A donor in a parabolic well and a perpendicular magnetic field

The confinement has ω_z = 0.25, and B = 1 lies along z. In effective atomic units and without spin, H = ½(p + A)² + 0.03125z² − 1/r, with A = (−½y, ½x, 0). Enclose E, the lowest level with L_z = m = −1 and even parity under z → −z, in the 3D continuum.

Bounds, including intermediate ones, are rounded outwards (lower ones down, upper ones up). Gaps and percentages come from the printed numbers.

In this sector H = H₀ − 1/r with H₀ = ½p² + 0.125ρ² + 0.03125z² − 0.5, where ρ² = x² + y². Its transverse frequency is 0.5. Its spectrum in the sector starts at E₀ = 2·0.5 + 0.5·0.25 − 0.5 = 0.625.

Dropping the harmonic terms leaves the Coulomb level n = 2, so E ≥ −1/8 − 0.5. By the diamagnetic inequality, 0.43(p + A)² − 1/r ≥ −0.5/0.86. The rest of H is at least 0.1167, so E ≥ −0.4647. The tangent 0.125ρ² ≥ 0.433 − 0.375/ρ² turns |m| = 1 into 0.5 and n into 1.5, so dropping the well in z, E ≥ −0.2893. Giving 0.205p² to the attraction puts its level n = 2 at −0.125/0.41. Then H₀ − 0.205p² starts at 1.125·√0.59 − 0.5 ≥ 0.3641. Together, E ≥ 0.0592. From above, the trial function r e^(−λr) with nℓ = 2p has ⟨H⟩ = 0.5λ² − 0.5λ − 0.5 + (51/64)/λ², and λ = 1.3 gives E ≤ 0.1666.

To prove E ≥ ε, show that H − ε has no negative eigenvalue. For a share t of the kinetic energy, write H − ε = [t(p² + λ²)/2 − 1/r] + W. The bracket is diagonal in the Sturmians, which are Coulomb functions with the common exponent λ and ⟨1/r⟩ = 1. Its entries are tλn − 1, with n = radial nodes + ℓ + 1, so only the first few are negative. If W ≥ 0, then W ≥ WP(PWP)⁻¹PW for any projector P (Aronszajn), and with P on a few Sturmians that leaves a finite matrix. For one function φ, with w = ⟨s, Wφ⟩ on each Sturmian s, the determinant changes sign, so that one negative eigenvalue is lifted, if ⟨φ, Wφ⟩ + Σw²/(tλn − 1) < 0. Sturmians left out of a table have w = 0.

Take t = 0.311, λ = 1.5 and ε = 0.0839. Then H₀ − 0.1555p² starts at 1.125·√0.689 − 0.5 ≥ 0.43381. That is at least ε + tλ²/2 = 0.433775, so W ≥ 0. For the single Sturmian φ with nℓ = 2p,
  Wφ = [2.067/r − 1.7089 + 0.125ρ² + 0.03125z²]φ.
The table has each operator's element between s and φ at λ = 1. By scaling, w is their sum with the weights −1.7089/1.5 ≈ −1.1393, 0.125/1.5³ ≈ 0.037037 and 0.03125/1.5³ ≈ 0.0092593, plus 2.067 for s = φ.
s (nℓ) | overlap | ρ² | z² | w | tλn − 1 | w²/(tλn − 1)
2p | 2 | 12 | 3 | 0.2606 | −0.067 | −1.014
3p | −1 | −18 | −9/2 | 0.4310 | 0.3995 | 0.4650
4p | 0 | 18√10/5 | 9√10/10 | 0.4480 | 0.866 | 0.2318
4f | 0 | −8√15/5 | 8√15/5 | −0.1721 | 0.866 | 0.03420
5p | 0 | −6√5/5 | −3√5/10 | −0.1056 | 1.3325 | 0.008369
5f | 0 | 2√30/5 | −2√30/5 | 0.06086 | 1.3325 | 0.002780
The last column and ⟨φ, Wφ⟩ = 0.2606 add up to −0.011 < 0. That lifts the bracket's only negative entry, so E ≥ 0.0839.

Now P takes all Sturmians with n ≤ N. The upper bound is Rayleigh–Ritz's in the same shells, with its own λ, and both are checked in interval arithmetic.
N | functions | λ | t | lower | upper | gap/binding | seconds, given λ
2 | 1 | 1.5 | 0.311 | 0.0839 | 0.167 | 0.15 | 0.01
3 | 2 | 1.9 | 0.2242 | 0.0860 | 0.115 | 0.054 | 0.01
4 | 4 | 1.6 | 0.2841 | 0.08805 | 0.0954 | 0.014 | 0.01
6 | 9 | 1.6 | 0.2839 | 0.08861 | 0.08926 | 0.0012 | 0.01
8 | 16 | 2 | 0.2066 | 0.088724 | 0.088815 | 1.7e-4 | 0.02
11 | 30 | 2.5 | 0.1445 | 0.0887675 | 0.08877045 | 5.5e-6 | 0.02
15 | 56 | 3 | 0.1 | 0.0887701105 | 0.0887701192 | 1.6e-8 | 0.01
The binding energy obeys 0.5362298808 ≤ E₀ − E ≤ 0.5362298895, and relative gaps use its lower end. The earlier lower bounds fall short of the best upper one by 133% (free atom), 103% (diamagnetic inequality), 71% (tangent), 5.5% (shared kinetic energy) and 0.91% (one-function projection).

Keeping only the lowest angular momenta, at N = 8 and the same λ, with t searched afresh:
max ℓ | its weight in ψ at N = 15 (uncertified) | lower | upper
1 | 0.9846 | 0.0882 | 0.102
3 | 0.0150 | 0.088717 | 0.08930
5 | 3.1e-4 | 0.088719 | 0.088823

The best Ritz function's moments (uncertified), with the first trial's in brackets, are ⟨1/r⟩ ≈ 0.586 (0.650), ⟨ρ²⟩ ≈ 3.22 (3.55) and ⟨z²⟩ ≈ 1.21 (0.888).

Varying a factor on the confining frequencies:
factor | E₀ | binding at least | at most
0.3 | 0.5375 | 0.48902 | 0.48905
0.7 | 0.5875 | 0.51955 | 0.51957
1 | 0.625 | 0.53622 | 0.53623
1.4 | 0.675 | 0.55330 | 0.55331

The sector's lowest level of H + gρ² is concave in g, and its slope is the mean ⟨ρ²⟩. So the chords between lower bounds at ±g and E ≤ 0.0887701192 enclose that mean.
g | lower at g | lower at −g | mean ≥ | ≤
0.04 | 0.2100267947 | −0.0505325504 | 3.03 | 3.49
0.004 | 0.1015787659 | 0.0757859326 | 3.202 | 3.247
0.0004 | 0.0900587485 | 0.0874797178 | 3.2215 | 3.2261
The magnetic moment is −dE/dB = 0.5 − 0.25⟨ρ²⟩, so it lies between −0.3066 and −0.3053.